A moment hierarchy for spins 7/2 on a deltoidal icositetrahedron

All 26 sites have spin s = 7/2. H = Σ J Sᵢ·Sⱼ over 48 bonds:
J = 1 on the path 1–2–…–19, the path 20–21–…–26, 1–18, 1–25, 2–17, 2–20, 3–8, 4–7, 4–17, 5–16, 6–11, 6–15, 7–10, 8–20, 9–21, 10–22, 12–15, 12–22, 13–23, 14–19, 14–26, 16–19, 18–26, 20–25, 21–24, 23–26
It has 3.0×10²³ states and 48 site symmetries. Enclose its ground-state energy E₀.

Bounds are rounded outwards (lower ones down, upper ones up). Gaps and percentages come from the printed bounds.

Luttinger–Tisza. As a matrix, J + diag(μ) ⪰ 0 for μ = 3 on {1,3,5,9,11,13,19,24} and 4 on {2,4,6,7,8,10,12,14…18,20,21,22,23,25,26}. Then H + ½Σ μSᵢ² is a sum of squares, and E₀ ≥ −½Σ μ s(s+1) = −½(8×3×15.75 + 18×4×15.75) ≥ −756.00. With s² instead, unentangled states have ⟨H⟩ ≥ −588.00.

Or split H into solvable pieces and their symmetry images, and add up the minima. S(A) sums the spins on the sites A:
  S₂·S(1,3,17,20) ≥ −(7/2)×(14 + 1) = −52.5 [12 images]
So E₀ ≥ −12×52.5 = −630. Luttinger–Tisza's optimum would make S₂·S(1,3,17,20) ≈ −63, below its minimum.

Matrix-product states of spin 7 keeping 10, 30, 100 and 300 multiplets (300 s) certify E₀ ≤ −608.43, −614.98, −617.98 and −618.74. From below, minimize ⟨H⟩ over moments that obey ⟨O†O⟩ ≥ 0 for O in a growing span of operators, and two commutator conditions that any ground state meets. Quadratics are Sᵢ·Sⱼ, Sᵢ×Sⱼ and the symmetric traceless tensors SᵢᵃSⱼᵇ (also with i = j). Gaps are relative to the best trial energy, −618.74:
  the identity and the 26 spins, which is Luttinger–Tisza with the best μ (17 moments, <0.1 s): E₀ ≥ −756.00, gap 22%
  + quadratics on the 48 bonds (156 moments, 0.2 s): E₀ ≥ −622.03, gap 0.53%
  + quadratics on 132 pairs within distance 2 (640 moments, 1 s): E₀ ≥ −619.99, gap 0.20%
  + quadratics on all 325 pairs (1333 moments, 12 s): E₀ ≥ −619.27, gap 0.086%
  + ⟨[H, Sᵢ·Sⱼ×Sₖ]⟩ = 0 (1333 moments, 9 s): E₀ ≥ −619.26, gap 0.084%
  + ⟨[O†, [H, O]]⟩ ≥ 0 (1333 moments, 26 s): E₀ ≥ −619.23, gap 0.079%
  + Sᵢ(Sⱼ·Sₖ) and Sᵢ·Sⱼ×Sₖ on connected sites (4429 moments, 76 s): E₀ ≥ −618.97, gap 0.037%
So −23.807 ≤ E₀/26 ≤ −23.797. Entanglement gains at least −588 + 618.74 = 30.74, and the enclosure's width, 0.23, is 0.75% of that.

The quadratics gain 136.73 in reaching −619.27. That bound falls to −628.43 (7% of the gain lost) without Sᵢ·Sⱼ, falls to −721.42 (75% of the gain lost) without Sᵢ×Sⱼ and barely changes without the tensors.

Uncertified mean ⟨Sᵢ·Sⱼ⟩ in the last relaxation (trial state in brackets), for 216 of the 325 pairs:
  distance 1: −12.99 (−12.99) on 24 pairs like 1–2, −12.80 (−12.80) on 24 pairs like 2–17
  distance 2: 11.82 (11.83) on 12 pairs like 1–3, 11.98 (11.99) on 24 pairs like 1–17, 11.88 (11.89) on 24 pairs like 2–4, 11.63 (11.64) on 12 pairs like 2–16, 11.74 (11.76) on 12 pairs like 7–15
  distance 3: −11.66 (−11.68) on 48 pairs like 1–4
  distance 4: 11.55 (11.57) on 12 pairs like 1–5
  distance 5: −11.43 (−11.47) on 24 pairs like 1–6
The pieces' gap of 1.8% arises as the trial state's unrounded correlations give S₂·S(1,3,17,20) ≈ −51.56 against −52.5.

With ⟨H⟩ at most the trial energy, quadratics and commutators certify that in any ground state ⟨Sᵢ·Sⱼ⟩, averaged over the 24 pairs like 2–17, is in [−12.83, −12.76], below the unentangled limit −12.25. Likewise 54.9 ≤ S(S+1) ≤ 59.7, so the total spin is 7. As no loop is frustrated, Lieb–Mattis agrees.